Local energies of the spin-(1, ½) Heisenberg two-leg ladder

Each cell n ∈ ℤ has spins aₙ and bₙ of lengths 1 and ½ (ħ = 1), and

H = Σₙ [aₙ·aₙ₊₁ + bₙ·bₙ₊₁ + 0.5 aₙ·bₙ].

Bound the ground-state energy per cell, e, by Barta's inequality with Jastrow functions.

Bounds are rounded outwards (lower ones down, upper ones and ⟨H⟩ up). Gaps come from the printed bounds.

Turning a₁, b₂, a₃, b₄, … by π about z leaves no positive off-diagonal element. The ground state is then nonnegative, so for any ψ > 0, e is an average of the local energy Hψ/ψ per cell over configurations, and at least its minimum. For spins of length s and z component m, put ψ = φ Π √binomial(2s, s + m). A step from m to m ± 1 then contributes s ∓ m in place of a square root. A pattern lists the sites in the order a₁, b₁, a₂, … and repeats. In patterns, +, 0 and − are m = 1, 0 and −1.

For φ = 1 the local energy is 1.5 on +↑, 0.5 on +↓, −1 on 0↑, 0 on +↑+↓, −3 on +↑−↑, −3.5 on +↑−↓ and −4.5 on +↓−↑, and a search of all patterns finds nothing lower than −4.5.

For φ = Πₙ u^((aᶻₙ)²), lowering aᶻₙ and raising aᶻₙ₊₁ multiplies φ by u^(−2aᶻₙ + 2aᶻₙ₊₁ + 2); lowering bᶻₙ and raising bᶻₙ₊₁, by 1; lowering aᶻₙ and raising bᶻₙ, by u^(−2aᶻₙ + 1) (with the values before the move).

pattern | local energy | at u = 10/7
+↑ | 1.5 | 1.5000
+↓ | 1 − 0.5u⁻¹ | 0.6500
0↑ | 0.25 − 0.25u − u² | −2.1480
+↑+↓ | 0.25 − 0.25u⁻¹ | 0.0750
+↑−↓ | −1.5 − 2u⁻² | −2.4800
+↓−↑ | −2 − 2u⁻² − 0.5u⁻¹ | −3.3300
0↑0↓ | −0.75 − 0.25u − u² | −3.1480

Each piece of the local energy depends on at most three consecutive spins, so a configuration is a path through overlapping words, and the lowest is a cycle. The table shows a few, including the lowest from a search of them all, the pattern +↓−↑, so e ≥ −3.33.

For φ = Πₙ u^((aᶻₙ)²) v^(2 aᶻₙbᶻₙ) w^(2 bᶻₙaᶻₙ₊₁), lowering aᶻₙ and raising aᶻₙ₊₁ multiplies φ by u^(−2aᶻₙ + 2aᶻₙ₊₁ + 2) v^(−2bᶻₙ + 2bᶻₙ₊₁) w^(−2bᶻₙ₋₁ + 2bᶻₙ); lowering bᶻₙ and raising bᶻₙ₊₁, by v^(−2aᶻₙ + 2aᶻₙ₊₁) w^(−2aᶻₙ₊₁ + 2aᶻₙ₊₂); lowering aᶻₙ and raising bᶻₙ, by u^(−2aᶻₙ + 1) v^(2aᶻₙ − 1) w^(−2bᶻₙ₋₁ + 2aᶻₙ₊₁).

pattern | local energy | at u = 11/8, v = 13/11, w = 9/7
+↑ | 1.5 | 1.5000
+↓ | 1 − 0.5u⁻¹vw³ | 0.0866
0↑ | 0.25 − 0.25uv⁻¹w − u² | −2.0146
+↑+↓ | 0.25 − 0.25u⁻¹vw | −0.0263
+↑−↓ | −1 − 2u⁻²v⁻²w² − 0.5v⁻⁴w⁴ | −2.9524
+↓−↑ | −1.5 − 2u⁻²v²w⁻² − 0.5(u⁻¹vw⁻³ + v⁴w⁻⁴) | −2.95293
0↑0↓ | −0.75 − 0.25uv⁻¹w⁻¹ − 0.5(u²v⁻²w² + u²v²w⁻²) | −2.8938

With words of five spins, the search finds no cycle below the pattern +↓−↑, so e ≥ −2.9530.

For φ = Πₙ u^(2 aᶻₙbᶻₙ) v^(aᶻₙaᶻₙ₊₁) w^(2 bᶻₙbᶻₙ₊₁), lowering aᶻₙ and raising aᶻₙ₊₁ multiplies φ by u^(−2bᶻₙ + 2bᶻₙ₊₁) v^(−aᶻₙ₋₁ + aᶻₙ − aᶻₙ₊₁ + aᶻₙ₊₂ − 1); lowering bᶻₙ and raising bᶻₙ₊₁, by u^(−2aᶻₙ + 2aᶻₙ₊₁) w^(−2bᶻₙ₋₁ + 2bᶻₙ₊₂); lowering aᶻₙ and raising bᶻₙ, by u^(2aᶻₙ − 1) v^(−aᶻₙ₋₁ − aᶻₙ₊₁) w^(2bᶻₙ₋₁ + 2bᶻₙ₊₁).

pattern | local energy | at u = 9/10, v = 2/3, w = 3/4
+↑ | 1.5 | 1.5000
+↓ | 1 − 0.5uv⁻²w⁻² | −0.8000
0↑ | 0.25 − 0.25u⁻¹w⁻² − v⁻¹ | −1.7438
+↑+↓ | 0.75 − 0.5w² − 0.25uv⁻²w² | 0.1840
+↓−↑ | −1.5 − 0.5(uv²w² + u⁴w²) − 2u²v³ | −2.2770
0↑0↓ | −0.25 − 0.5(u⁻²v⁻¹ + w² + u²v⁻¹) − 0.25u⁻¹w² | −2.2209
+↑+↑−↓−↓ | 0.25 − 0.25u⁻⁴w⁻² − u⁻²v⁻¹ | −2.2793
+↑0↑−↓0↓ | 0.125 − 0.5(u⁻²v⁻¹ + v⁻¹) − 0.25u⁻²w⁻² − 0.125u⁻¹ | −2.2385
+↓0↑−↑0↓ | −0.125 − 0.125u⁻¹ − 0.5(v⁻¹ + u²v⁻¹) − 0.25(u + u²w⁻²) | −2.2064
0↑0↑0↓0↓ | −0.25(u⁻²v⁻¹ + u⁻¹ + w⁻² + u²v⁻¹) − 0.5v⁻¹ | −2.2389

With words of seven spins, the search finds no cycle below the pattern +↑+↑−↓−↓, so e ≥ −2.2793.

A matrix-product state of bond dimension 32 gives e ≤ −2.008. Each row below optimizes one factor for every product of z components of its type and of even degree. Distances count places in the order above. The factors printed above were simplified, so a row of the same type can do better. A gap is the distance to −2.008 as a fraction of |e| ≈ 2.008.

products | factors | e ≥ | gap | some lowest patterns | ⟨H⟩ in ψ | time
one site | 1 | −3.270 | 63% | +↓−↑, 0↑0↓ | −1.348 | 0.01 s
pairs, distance ≤ 1 | 3 | −2.932 | 46% | +↑−↓, +↓−↑, 0↑0↓ | −0.982 | 0.01 s
pairs, distance ≤ 2 | 5 | −2.255 | 12% | +↓−↑, 0↑0↓, +↑+↑−↓−↓ | −1.886 | 0.02 s
pairs, distance ≤ 3 | 7 | −2.23101 | 11% | +↑−↓, +↓−↑, +↑+↑−↓−↓ | −1.882 | 0.05 s
pairs, distance ≤ 4 | 9 | −2.222 | 11% | +↑−↓, +↓−↑, 0↑0↓ | −1.887 | 0.3 s
degree ≤ 4, distance ≤ 2 | 9 | −2.232 | 11% | +↑−↓, +↓−↑, 0↑0↓ | −1.885 | 0.03 s
degree ≤ 4, distance ≤ 3 | 19 | −2.208 | 10% | +↑−↓, +↓−↑, 0↑0↓ | −1.877 | 0.2 s

So local energies and that state give −2.208 ≤ e ≤ −2.008. The lower bound comes from the optimized factors of the row “degree ≤ 4, distance ≤ 3”, by a separate certificate that is not printed. For comparison, locally translation-invariant density matrices on nine spins give e ≥ −2.090 (2 s), a gap of 0.082, which is 2.4 times narrower than the 0.200 of local energies. Altogether, with those density matrices, −2.090 ≤ e ≤ −2.008.